Two-sided Dirac bounds for an inner electron in a screened U atom

In the continuum in three dimensions (ħ = c = 1, unit mass), the radial Dirac equations are G′ + κG/r = (1 + E − V)F and F′ − κF/r = (1 − E + V)G, with V = −0.672/(r(1 + 0.022r)²). This is a rounded one-electron model for Z = 92, with mc² taken as 511 keV. The less singular solution is taken at r = 0. Bound the lowest level above −1 for κ = −3 (3d5/2), κ = 2 (3d3/2) and κ = −4 (4f7/2). Errors are relative to the binding energy 1 − E.

Bounds are rounded outwards (lower ones down, upper ones up). Errors come from the printed numbers.

Eliminating F shows that Q = ∫[(G′ + κG/r)²/(1 + E − V) + (1 − E + V)G²] dr vanishes on an eigenfunction. Its denominator is positive for E > −1, as V ≤ 0. Completing the square with any guess y(r) for −F/G gives Q ≥ ∫(1 + y²)(L − E)G² dr, where L = V + (1 − y² + y′ − 2κy/r)/(1 + y²). So E ≥ inf L. Since Q falls as E rises, any G with Q < 0 at a trial energy under 1 puts a level below it (Talman's minimax). Averages are taken in G². From a simple start, and with coefficients from convex optimization, each step adds the term that does best and can be rounded and proved in interval arithmetic, with near ties going to the shorter formula. A few of the others, picked by rank, are compared with it, using unrounded and uncertified optima. The tables give L at a few radii, the lower bound's error, and the time to round and prove it. Errors are measured from the middle of a validated node count's interval.

Take κ = −3 (3d5/2). As V ≥ −0.672/r, E ≥ √(1 − (0.672/3)²) ≥ 0.9745 (302%).
1. With y = 0.04 + 3.673/(50 + r), y′ + 6y/r = 0.24/r + 18.365(60 + r)/(r(50 + r)²) and L ≥ 0.993596, tightest at r ≈ 17.
2. Adding e^(−0.02r) removes 98% of the error. That gain would be 99.7% as large with r e^(−0.05r) and 81% with r/(1 + r). With y = 0.0357 + 5.51/(50 + r) − 0.032446e^(−0.02r), y′ + 6y/r = 0.2142/r + 27.55(60 + r)/(r(50 + r)²) + 0.00064892(r − 300)e^(−0.02r)/r and L ≥ 0.99364793, tightest at r ≈ 10 and 24.
3. Adding r e^(−0.05r) removes 75% of the error. That gain would be 82% as large with r/(400 + r²) and 11% with r/(25 + r²). With y = −0.013 + 15.73/(50 + r) − 0.188102e^(−0.02r) + 0.00095773r e^(−0.05r), y′ + 6y/r = −0.078/r + 78.65(60 + r)/(r(50 + r)²) + 0.00376204(r − 300)e^(−0.02r)/r + 0.0000478865(140 − r)e^(−0.05r) and L ≥ 0.99364861, tightest at r ≈ 9.0, 19 and 34.
A node count gives 0.993648833 < E < 0.993648834.
step | L(6) | L(11) | L(18) | L(27) | L(40) | error | time
1 | 0.993812 | 0.993652 | 0.993597 | 0.993664 | 0.993863 | 0.83% | 80 ms
2 | 0.99364976 | 0.99364796 | 0.99364819 | 0.99364820 | 0.9936595 | 0.014% | 0.2 s
3 | 0.99364999 | 0.99364869 | 0.99364862 | 0.99364875 | 0.99364919 | 0.0035% | 0.3 s
G = r³ e^(−0.19r) has ⟨V⟩ ≈ −0.02417963 and ⟨0.19²/(1.993712 − V)⟩ ≈ 0.01789114, whose sum is below −0.006288, so E ≤ 0.993712 (0.99%). G = r^2.65 e^(−0.168r) has ⟨V⟩ ≈ −0.024306097 and ⟨(0.35/r + 0.168)²/(1.9936582 − V)⟩ ≈ 0.017964197, whose sum is below −0.0063418, so E ≤ 0.9936582 (0.15%). The Schrödinger equation gives about 0.993818, rest mass included, which these bounds exclude even without the node count.

Take κ = 2 (3d3/2).
1. With y = −0.5 + 0.539r/√(100 + r²), y′ − 4y/r = 2/r − 2.156(75 + r²)/(100 + r²)^(3/2) and L ≥ 0.99141, tightest at r ≈ 6.8 and 23.
2. Adding e^(−0.5r) removes 75% of the error. That gain would be 98% as large with r/√(4 + r²). With y = −0.51 + 0.536r/√(100 + r²) − 0.85e^(−0.5r), y′ − 4y/r = 2.04/r − 2.144(75 + r²)/(100 + r²)^(3/2) + 0.425(8 + r)e^(−0.5r)/r and L ≥ 0.99279, tightest at r ≈ 5.7 and 18.
3. Adding r/(5 + r) removes 79% of the error. That gain would be 99.9% as large with e^(−0.05r). With y = −0.557 + 0.383r/√(100 + r²) − 0.94e^(−0.5r) + 0.2325r/(5 + r), y′ − 4y/r = 2.228/r − 1.532(75 + r²)/(100 + r²)^(3/2) + 0.47(8 + r)e^(−0.5r)/r − 0.2325(15 + 4r)/(5 + r)² and L ≥ 0.993163, tightest at r ≈ 12 and 22.
A node count gives 0.99326163 < E < 0.99326164.
step | L(5) | L(11) | L(17) | L(26) | L(40) | error | time
1 | 0.99552 | 0.99279 | 0.99190 | 0.99154 | 0.99268 | 27% | 0.1 s
2 | 0.99310 | 0.99318 | 0.99280 | 0.99333 | 0.99481 | 7.0% | 0.2 s
3 | 0.993236 | 0.993167 | 0.993179 | 0.993179 | 0.993343 | 1.5% | 0.4 s
G = r³ e^(−0.2r) has ⟨V⟩ ≈ −0.0260629 and ⟨(5/r − 0.2)²/(1.99337 − V)⟩ ≈ 0.0194249, whose sum is below −0.00663, so E ≤ 0.99337 (1.6%). G = r^2.54 e^(−0.168r) has ⟨V⟩ ≈ −0.025889625 and ⟨(4.54/r − 0.168)²/(1.9932678 − V)⟩ ≈ 0.019157363, whose sum is below −0.0067322, so E ≤ 0.9932678 (0.091%).

Take κ = −4 (4f7/2). As V ≥ −0.672/r, E ≥ √(1 − (0.672/4)²) ≥ 0.9857 (5480%).
1. With y = 0.08461 − 0.083r/(50 + r), y′ + 8y/r = 0.67688/r − 0.166(225 + 4r)/(50 + r)² and L ≥ 0.999711, tightest at r ≈ 45.
2. Adding e^(−0.05r) removes 95% of the error. That gain would be 99% as large with r e^(−0.005r). With y = 0.0785 − 0.07141r/(50 + r) + 0.00611e^(−0.05r), y′ + 8y/r = 0.628/r − 0.14282(225 + 4r)/(50 + r)² + 0.0003055(160/r − 1)e^(−0.05r) and L ≥ 0.9997424, tightest at r ≈ 34 and 81.
3. Adding e^(−0.2r) removes 41% of the error. That gain would be 99% as large with r/√(4 + r²). With y = 0.0788 − 0.07195r/(50 + r) + 0.005453e^(−0.05r) + 0.00042e^(−0.2r), y′ + 8y/r = 0.6304/r − 0.1439(225 + 4r)/(50 + r)² + 0.00027265(160/r − 1)e^(−0.05r) + 0.000084(40/r − 1)e^(−0.2r) and L ≥ 0.99974302, tightest at r ≈ 26 and 72.
A node count gives 0.999743907 < E < 0.999743908.
step | L(20) | L(32) | L(52) | L(83) | L(100) | error | time
1 | 0.999832 | 0.999733 | 0.999714 | 0.999760 | 0.999787 | 13% | 90 ms
2 | 0.9997521 | 0.9997425 | 0.9997433 | 0.9997425 | 0.9997435 | 0.59% | 0.3 s
3 | 0.99974329 | 0.99974322 | 0.99974355 | 0.99974337 | 0.99974532 | 0.35% | 0.4 s
G = r⁴ e^(−0.088r) has ⟨V⟩ ≈ −0.00403745 and ⟨0.088²/(1.999828 − V)⟩ ≈ 0.00386454, whose sum is below −0.000172, so E ≤ 0.999828 (33%). G = r^2.68 e^(−0.058r) has ⟨V⟩ ≈ −0.00407353 and ⟨(1.32/r + 0.058)²/(1.999757 − V)⟩ ≈ 0.00383017, whose sum is below −0.000243, so E ≤ 0.999757 (5.1%).

Without the node counts, the best bounds above put E(2) − E(−3) between −0.254 and −0.194 keV, which fixes the sign of this spin–orbit splitting, and E(−4) − E(2) between 3.308 and 3.370 keV.